Chiral two-photon Rabi model: lowest level of a sector

A doublet (σz = ±1, σ₊ = σ₋† = |↑⟩⟨↓|) couples to untruncated oscillators a and b. In units of a's quantum,
H = a†a + 1.5b†b + σz + 0.1(a²σ₊ + a†²σ₋) + 0.1(b†²σ₊ + b²σ₋).
Enclose the lowest energy E among the states that H connects to |0,0,↓⟩ (no quanta in a, none in b).

Bounds, which may include a small safety margin, are rounded outwards (lower ones down, upper ones up). Gaps, misses and percentage errors come from the printed numbers.

a²σ₊ annihilates |0,0,↓⟩, and b†²σ₊ and a†²σ₋ alternately generate |0,0,↓⟩, |0,2,↑⟩, |2,2,↓⟩, |2,4,↑⟩, |4,4,↓⟩, …. In this chain d(n) = ⟨n|H|n⟩ and β(n) = ⟨n−1|H|n⟩², counting sites from 0.
|2j,2j,↓⟩: d(2j) = 2j + 1.5(2j) − 1 = 5j − 1, β(2j) = 0.01(2j)(2j−1).
|2j,2j+2,↑⟩: d(2j+1) = 2j + 1.5(2j+2) + 1 = 5j + 4, β(2j+1) = 0.01(2j+2)(2j+1).
Thus d = −1, 4, 4, 9, 9, 14, 14, 19, … and β = 0, 0.02, 0.02, 0.12, 0.12, 0.3, 0.3, 0.56, ….

For any weight q > 0, a link can lower the energy by at most qψ(n)² + (β/q)ψ(n−1)², by a completed square. So H ≥ diag R, with R(n) = d(n) − q(n) − β(n+1)/q(n+1) and q(0) = 0. The weights q(2j) = 2(2j) and q(2j+1) = 2(2j+2) give
R(2j) = 5j − 1 − 2(2j) − 0.005(2j+1) = 0.99j − 1.005,
R(2j+1) = 5j + 4 − 2(2j+2) − 0.005(2j+1) = 0.99j − 0.005.
So R = −1.005, −0.005, −0.015, 0.985, 0.975, … and E ≥ R(0) = −1.005.

Now keep sites 0 to 3 exact. Beyond site 3, R(n) ≥ R(4) = 0.975 ≥ x = −1.0041, so there the pivots of H − x, eliminated inwards by p(n) = d(n) − x − β(n+1)/p(n+1), are at least q(n). From q(4) = 8, rounding down:
p(3): 10.0041 − 0.12/8 → 9.9891
p(2): 5.0041 − 0.12/9.9891 → 4.992
p(1): 5.0041 − 0.02/4.992 → 5
p(0): 0.0041 − 0.02/5 → 0.0001
All are positive, so E ≥ −1.0041. The state ψ = (100, −3) has Σψ² = 10009 and Σdψ² = −10000 + 36 = −9964, and the links subtract 2(300√0.02) ≥ 84.8, so ⟨H⟩ ≤ (−9964 − 84.8)/10009 ≤ −1.0039.

The coupling lowers the level by S = d(0) − E ≈ 0.00400. Each row is a separate certificate, whose pivots keep more digits than the worked ones.
last site kept | lower (pivots) | upper (chain cut there) | gap/S | time
1 | −1.0040008 | −1.0039968 | 0.0010 | 3 ms
2 | −1.0040000071 | −1.0039999974 | 2.4e-6 | 3 ms
3 | −1.0040000052 | −1.0040000051 | 2.5e-8 | 4 ms

The bound −1.005 misses by 25% of S, of which 80% is ⟨R⟩ − R(0) and 20% the dropped squares. Uncertified, ⟨a†a⟩ ≈ 1.28e-6, ⟨b†b⟩ ≈ 0.00160 and ⟨σz⟩ ≈ −0.998.

Second-order perturbation theory about site 0 gives −1 − 0.02/5 ≈ −1.00400000, which is too high by 1.3e-4% of S. Fourth order adds (0.02/5²)(0.02/5 − 0.02/5) ≈ 0, and the sum, −1.00400000, is too high by 1.3e-4% of S.

With the couplings scaled by λ, new round weights, and the miss and S taken from each row's upper bound:
λ | bound from the least R | E | its miss/S
0.25 | −1.000500 | [−1.000251, −1.000249] | 101%
0.5 | −1.001250 | [−1.001001, −1.000999] | 25%
1.5 | −1.01125 | [−1.00901, −1.00900] | 25%
2 | −1.02000 | [−1.01601, −1.01600] | 25%
3 | −1.04500 | [−1.03601, −1.03600] | 25%